Casimir inequalities for the spin-(½, 2, 1, 2) Heisenberg chain of corner-sharing pentagons

Each cell n ∈ ℤ has spins aₙ, bₙ, cₙ and dₙ of lengths ½, 2, 1 and 2 (ħ = 1), and

H = Σₙ [aₙ·bₙ + bₙ·dₙ + dₙ·aₙ₊₁ + aₙ·cₙ + cₙ·aₙ₊₁].

Bound the ground-state energy per cell, e, in exact rationals by adding angular momenta.

Bounds and percentage ranges are rounded outwards (lower ends down, upper ends up), but a fraction's decimal after ≈ is rounded to the nearest. The gap and percentages come from the printed bounds.

Averaged over n, let x = ⟨aₙ·bₙ + dₙ·aₙ₊₁⟩/2, y = ⟨bₙ·dₙ⟩ and z = ⟨aₙ·cₙ + cₙ·aₙ₊₁⟩/2, so that e = 2x + y + 2z. A block here is two groups of spins, with one coupling inside each and one between them. The pairs in a group of total length A add up to [A(A + 1) − Σs(s + 1)]/2, and groups of lengths A ≥ B have a scalar product in [−B(A + 1), AB]. A block's lowest level, averaged over its images under the lattice's symmetries, is a linear inequality on the means, and a linear program combines these.

Single bonds give x ≥ −3/2, y ≥ −6 and z ≥ −1, so e ≥ −3 − 6 − 2 = −11.

Blocks of three spins:
- a₂·(d₁ + b₂) ≥ −½×(4 + 1), so x ≥ −5/4 (the last optimum had −3/2).
- b₁·(a₁ + d₁) ≥ −2×(5/2 + 1), so x + y ≥ −7 (was −15/2).
- a₂·(c₁ + c₂) ≥ −½×(2 + 1), so z ≥ −3/4 (was −1).
Then e = x + (x + y) + 2z ≥ −5/4 − 7 − 3/2 = −39/4 = −9.75. An optimal point is x = −5/4, y = −23/4, z = −3/4.

Blocks of four spins:
- a₂·(c₁ + d₁ + c₂) ≥ −½×(4 + 1), so x + 2z ≥ −5/2 (was −11/4).
Then e = (x + y) + (x + 2z) ≥ −7 − 5/2 = −19/2 = −9.5. An optimal point is x = −1, y = −6, z = −3/4. Such blocks of five or six gain nothing in x, y and z alone.

Bring in the uncoupled p = ⟨bₙ·cₙ + cₙ·dₙ⟩/2, which must cancel in the end:
- With b₁ + c₁ of length 1, 2 or 3, 6 a₁·(b₁ + c₁) + b₁·c₁ is at least −6 − 3 = −9, −9 − 1 = −10 or −12 + 2 = −10, so 6x + 6z + p ≥ −10.
- With b₁ + d₁ of length 0, 1, 2, 3 or 4, −c₁·(b₁ + d₁) + b₁·d₁ is at least −6, −6, −5, −3 or 0, so y − 2p ≥ −6.
Then e = (1/3)(6x + 6z + p) + (5/6)y + (1/6)(y − 2p) ≥ −10/3 − 5 − 1 = −28/3 ≈ −9.3333. An optimal point is x = −11/12, y = −6, z = −3/4, p = 0.

Bring in the uncoupled q = ⟨dₙ·bₙ₊₁⟩, r = ⟨cₙ·bₙ₊₁ + dₙ·cₙ₊₁⟩/2 and t = ⟨cₙ·cₙ₊₁⟩, which must cancel in the end:
- With c₁ + d₁ + b₂ + c₂ of length 0, 1, 2, 3, 4, 5 or 6, 10 a₂·(c₁ + d₁ + b₂ + c₂) + c₁·d₁ + c₁·b₂ + c₁·c₂ + d₁·b₂ + d₁·c₂ + b₂·c₂ is at least −8, −17, −20, −22, −23, −23 or −22, so 20x + 20z + 2p + q + 2r + t ≥ −23.
- With c₁ + d₁ and b₂ + c₂ of lengths (1, 1), (1, 2), (1, 3), (2, 1), (2, 2), (2, 3), (3, 1), (3, 2) or (3, 3), −5 (c₁ + d₁)·(b₂ + c₂) + 3 c₁·d₁ + 5 b₂·c₂ is at least −29, −24, −14, −28, −28, −23, −24, −29 or −29, so 8p − 5q − 10r − 5t ≥ −29.
Then e = (1/10)(20x + 20z + 2p + q + 2r + t) + (41/50)y + (9/50)(y − 2p) + (1/50)(8p − 5q − 10r − 5t) ≥ −23/10 − 123/25 − 27/25 − 29/50 = −222/25 = −8.88. An optimal point is x = −1, y = −6, z = −11/25, p = 0, q = 22/15, r = 2, t = 1/3.

All two-group blocks of up to six among seven consecutive spins (ordered a₁, b₁, c₁, d₁, a₂, …), with 15 unknowns, stay at −222/25. The uncoupled p, q, r and t were picked with hindsight, by trying subsets of the means in this program's certificate.

From above, take products of blocks in which two groups at full length are coupled to their least total spin. The projection theorem gives the moments, and a bond between blocks has their product. Periods of 1 and 2 cells were searched.
- Single spins, repeated every two cells: point a₁, d₁, b₂, c₂ up and b₁, c₁, a₂, d₂ down. Then x = −1, y = −4 and z = (−2×1/2 + 2×1/2)/4 = 0, so e ≤ −6.
- Pairs, repeated every cell: couple c₁ with a₁ to total spin ½, pointing up, so that ⟨a₁·c₁⟩ = −1, ⟨cᶻ₁⟩ = 2/3 and ⟨aᶻ₁⟩ = −1/6; couple b₁ with d₁ to a singlet, so that ⟨b₁·d₁⟩ = −6. Then x = 0, y = −6 and z = (−1 − 1/9)/2 = −5/9, so e ≤ −64/9 ≈ −7.1111.
- Up to five spins, repeated every two cells: couple b₁ + c₁ (spin 3) with a₁ + d₁ (spin 5/2) to total spin ½, pointing up, so that ⟨a₁·b₁⟩ = −4/3, ⟨b₁·d₁⟩ = −16/3, ⟨a₁·c₁⟩ = −2/3, ⟨c₁·d₁⟩ = −8/3, ⟨bᶻ₁⟩ = 8/9, ⟨cᶻ₁⟩ = 4/9, ⟨aᶻ₁⟩ = −1/6 and ⟨dᶻ₁⟩ = −2/3; likewise b₂ + c₂ with a₂ + d₂, pointing down. Then x = (−2×4/3 − 2×1/9)/4 = −13/18, y = −16/3 and z = (−2×2/3 + 2×2/27)/4 = −8/27, so e ≤ −199/27 ≈ −7.3704.

Numerically, locally translation-invariant density matrices on 7 spins certify e ≥ −8.321 (3 s for the best cluster tried), and a matrix-product state of bond dimension 32 certifies e ≤ −8.196 (2 s). The gap between the rational bounds −222/25 and −199/27 is 1.51, about 18% of |e| ≈ 8.196. By the numerical bounds, the rational lower bound's own error is 37 to 46% of that gap.

The matrix-product state has x = −0.785, y = −5.710, z = −0.458, p = −0.015, q = 1.216, r = 0.735 and t = 0.456 (uncertified). Its excess over −222/25 is the sum of each inequality's slack times its multiplier:

inequality | slack | multiplier | product
20x + 20z + 2p + q + 2r + t ≥ −23 | 1.252 | 1/10 | 0.125
y ≥ −6 | 0.290 | 41/50 | 0.238
y − 2p ≥ −6 | 0.320 | 9/50 | 0.058
8p − 5q − 10r − 5t ≥ −29 | 13.170 | 1/50 | 0.263

These products, from the rounded means, add up to 0.684.

With coupling J on the z bonds, e = 2x + y + 2Jz. Keep to coupled pairs. Other blocks then matter too:
- a₂·(c₁ + d₁ + b₂) ≥ −½×(5 + 1), so 2x + z ≥ −3.
- a₂·(c₁ + d₁ + b₂ + c₂) ≥ −½×(6 + 1), so x + z ≥ −7/4.

J | optimal x, y, z | e ≥
0 to 1/2 | −5/4, −23/4, −1/2 | −33/4 − J
1/2 to 4 | −1, −6, −3/4 | −8 − (3/2)J